A lower bound worked in full for HNONH, (4e, 3o)

The model geometry is planar C2v, with these bond lengths in Å: each N–O 1.27; N1–H1, N2–H2 1.04. Angles: N2–O–N1 129°, H1–N1–O 107°. Dihedral: N2–O–N1–H1 0°. H is the Coulomb Hamiltonian of 4 electrons in the 3 natural orbitals of a ¹A₁ CASSCF/cc-pVDZ solution, with 10 inner orbitals (6 a₁, 4 b₂) kept full.

Orbitals (C2v labels; main atomic weights):
1 (b₁): π(N–O); O 2p 76%, N 2p 24%
2 (a₂): nonbonding π; N 2p 99%
3 (b₁): π*(N–O); N 2p 75%, O 2p 24%

With E_pq = Σ_σ a†_pσ a_qσ, and leaving out the constant energy of the nuclei and inner orbitals, H = Σ h_pq E_pq + ½ Σ (pq|rs)(E_pq E_rs − δ_qr E_ps). The integrals below, rounded to whole millihartrees (mEh), define this finite model, whose lower bounds say nothing about the continuum. Those not related to them by permutation symmetry are zero.
h₁₁ = −2055, h₂₂ = −1518, h₃₃ = −1457, h₁₃ = −117
(11|11) = 624, (22|22) = 453, (33|33) = 472, (11|22) = 388, (11|33) = 462, (22|33) = 448
(12|12) = 64, (13|13) = 101, (23|23) = 189
(11|13) = 132, (12|23) = −104, (13|22) = −41, (13|33) = 7

Enclose its lowest singlet energy E by a trial state and a certificate short enough to check.

Energy bounds are rounded outwards (lower ones down, upper ones up), and floors on eigenvalues are rounded down. Gaps come from the printed energies.

The determinant Φ with occupations |220⟩ has E₀ = 2h₁₁ + 2h₂₂ + (11|11) + (22|22) + 4(11|22) − 2(12|12) = −4645. These orthogonal functions have its spin:
E₃₂²Φ/2, with coupling to Φ (23|23) = 189, lies −2h₂₂ + 2h₃₃ − (22|22) + (33|33) − 4(11|22) + 4(11|33) + 2(12|12) − 2(13|13) = 363 above it
E₃₁²Φ/2, with coupling to Φ (13|13) = 101, lies −2h₁₁ + 2h₃₃ − (11|11) + (33|33) − 4(11|22) + 4(22|33) + 2(12|12) − 2(23|23) = 1034 above it
On Φ and these, H − E₀ has the lower triangle [0; 189, 363; 101, 64, 1034]. The coefficients 1, −0.41, −0.07 give E ≤ −4645 − 99.3595/1.173 ≤ −4729.70. Full CI, which is numerically exact, gives E ≤ −4729.717, so the correlation energy E₀ − E is 84.717 mEh.

On 4 electrons, H is a sum over pairs of K = (h + h′)/3 + v, where h and h′ act on the pair's two electrons and v is their repulsion. A singlet has on average 3 singlet and 3 triplet pairs. Each costs at least K's lowest eigenvalue for its spin (the D condition). The normalized pair 11 has 2×(−2055)/3 + 624 = −746.0, and 12 has (−2055 − 1518)/3 + 388 ± 64. Here are K's blocks, as rounded lower triangles, each with a floor on its eigenvalues that was proved by exact elimination.
Singlet 11, 13, 22, 33: [−746.0; 131.5, −607.7; 64.0, −147.1, −559.0; 101.0, −45.3, 189.0, −499.3] ≥ −884.9
Singlet 12, 23: [−739.0; −184.0, −354.7] ≥ −812.9
Triplet 12, 23: [−867.0; −24.0, −732.7] ≥ −871.2
Triplet 13: at least −809.7
So E ≥ −3×884.9 − 3×871.2 = −5268.3, a gap of 636% of the correlation energy.

Holes give the Q condition. The full shell has the Fock elements F₁₁ = −2055 + 624 + 2×388 − 64 + 2×462 − 101 = 104, F₂₂ = −1518 + 453 + 2×388 − 64 + 2×448 − 189 = 354, F₃₃ = −1457 + 472 + 2×462 − 101 + 2×448 − 189 = 545 and F₁₃ = 44, and the energy tr(h + F) = −4027. Its 2 holes have −F for h and the same repulsion, and form one singlet pair.
Singlet 11, 13, 22, 33: [416.00; 124.45, −86.00; 64.00, −147.08, −255.00; 101.00, −52.33, 189.00, −618.00] ≥ −702.72
Singlet 12, 23: [−6.00; −189.00, −262.00] ≥ −362.27
So E ≥ −4027 − 702.72 = −4729.72, which is exact but for rounding, since any state of one pair is allowed.